Frenkel–Kontorova chain in the potential 0.3(1 − cos x) + 0.1(1 − cos 3x)

An infinite classical chain has atoms at real positions xᵢ, measured as phases of the substrate (radians in H), and H = Σ [W(xᵢ₊₁ − xᵢ) + V(xᵢ)], with W(d) = (d − a)²/2 and V(x) = 0.3(1 − cos x) + 0.1(1 − cos 3x). Bound the least energy per site, E₀, over all configurations and mean spacings, for a = 40°, 75°, 95°, 105°, 140° and 175°.

Bounds are rounded outwards (lower ones down, upper ones up). Gaps come from the printed bounds.

Give the link from x to y the energy W(y − x) + (V(x) + V(y))/2 + u(y) − u(x). For any bounded u the last two terms telescope, so the cheapest link bounds E₀ from below. The symmetry (x, y) → (−y, −x) allows an odd u, so take u = Σ bₘ sin mx, with m = 1 to n. A linear program chooses the bₘ, and interval arithmetic on a refined grid, with a bound on the curvature between its points, proves each minimum. By periodicity only |y − x − a| ≤ π matters.

For a = 40°, the trial state, from a search of periodic ones, has every x = 0°. It gives E₀ ≤ 0.24370, while states with mean steps of 51.4° and 60° lie 55% and 76% higher (such comparisons use unrounded energies, and omit rivals with periods over 7 sites, which can lie closer or slightly lower). With u = 0 a cheapest link runs from about −16° to 16°, and changes sin x by 0.55, which a chain cannot do on average. Percentages are relative to the upper bound.

n | bₘ | lower bound | gap
0 | – | 0.0543 | 78%
1 | 0.46 | 0.2217 | 9.0%
2 | 0.5477, 0.0655 | 0.24354 | 0.066%

For a = 75°, the trial state takes x = −2.9°, 52.9°, 128.7°, 225.4°, 297.9° and repeats 360° further on, a mean step of 72°. It gives E₀ ≤ 0.37519, while states with mean steps of 90° and 60° lie 4.3% and 7.1% higher. With u = 0 a cheapest link runs from about −31° to 31°, and changes sin x by 1.0.

n | bₘ | lower bound | gap
0 | – | 0.173 | 54%
1 | 0.168 | 0.3360 | 10%
2 | 0.1700, 0.0043 | 0.3416 | 9.0%
3 | 0.196, 0.021, −0.018 | 0.3582 | 4.5%
5 | not listed | 0.37075 | 1.2%
8 | not listed | 0.37453 | 0.18%

For a = 95°, the trial state takes x = 32.8°, 124.8°, 235.2°, 327.2° and repeats 360° further on, a mean step of 90°. It gives E₀ ≤ 0.36103, while states with mean steps of 102.9° and 120° lie 1.2% and 7.8% higher. With u = 0 a cheapest link runs from about −94° to 0°, and changes sin x by 1.0. A step is skipped if the linear program's unrounded optimum gains under 0.1% on the step before.

n | bₘ | lower bound | gap
0 | – | 0.200 | 45%
1 | 0.12 | 0.3074 | 15%
2 | – | gains under 0.1% | –
3 | 0.1337, 0.0220, −0.0613 | 0.35116 | 2.7%
5 | not listed | 0.35722 | 1.1%
8 | not listed | 0.36101 | 0.0055%

For a = 105°, the trial state takes x = 0°, 116°, 244° and repeats 360° further on, a mean step of 120°. It gives E₀ ≤ 0.32828, while states with mean steps of 102.9° and 90° lie 8.6% and 19% higher. With u = 0 a cheapest link runs from about −101° to 2°, and changes sin x by 1.0.

n | bₘ | lower bound | gap
0 | – | 0.202 | 38%
1 | 0.105 | 0.2989 | 8.9%
2 | – | gains under 0.1% | –
3 | 0.0945, 0.0079, −0.0726 | 0.32621 | 0.63%
5 | not listed | 0.32817 | 0.034%

For a = 140°, the trial state takes x = 116°, 244°, 360° and repeats 360° further on, a mean step of 120°. It gives E₀ ≤ 0.35493, while states with mean steps of 144° and 154.3° lie 7.0% and 16% higher. With u = 0 a cheapest link runs from about −120° to 13°, and changes sin x by 1.1.

n | bₘ | lower bound | gap
0 | – | 0.247 | 30%
1 | 0.057 | 0.3055 | 14%
2 | – | gains under 0.1% | –
3 | 0.061, −0.016, 0.075 | 0.34744 | 2.1%
5 | not listed | 0.35295 | 0.56%
8 | not listed | 0.35492 | 0.0028%

For a = 175°, the trial state takes x = 29°, 221.7° and repeats 360° further on, a mean step of 180°. It gives E₀ ≤ 0.37781, while states with mean steps of 154.3° and 144° lie 19% and 39% higher. With u = 0 a cheapest link runs from about −136° to 27°, and changes sin x by 1.1.

n | bₘ | lower bound | gap
0 | – | 0.3548 | 6.1%
1 | 0.0146 | 0.37085 | 1.8%
2 | 0.011, −0.026 | 0.37231 | 1.5%
3 | 0.0107, −0.0296, 0.0017 | 0.37520 | 0.69%
5 | not listed | 0.37776 | 0.013%

The lower bounds took 9 s.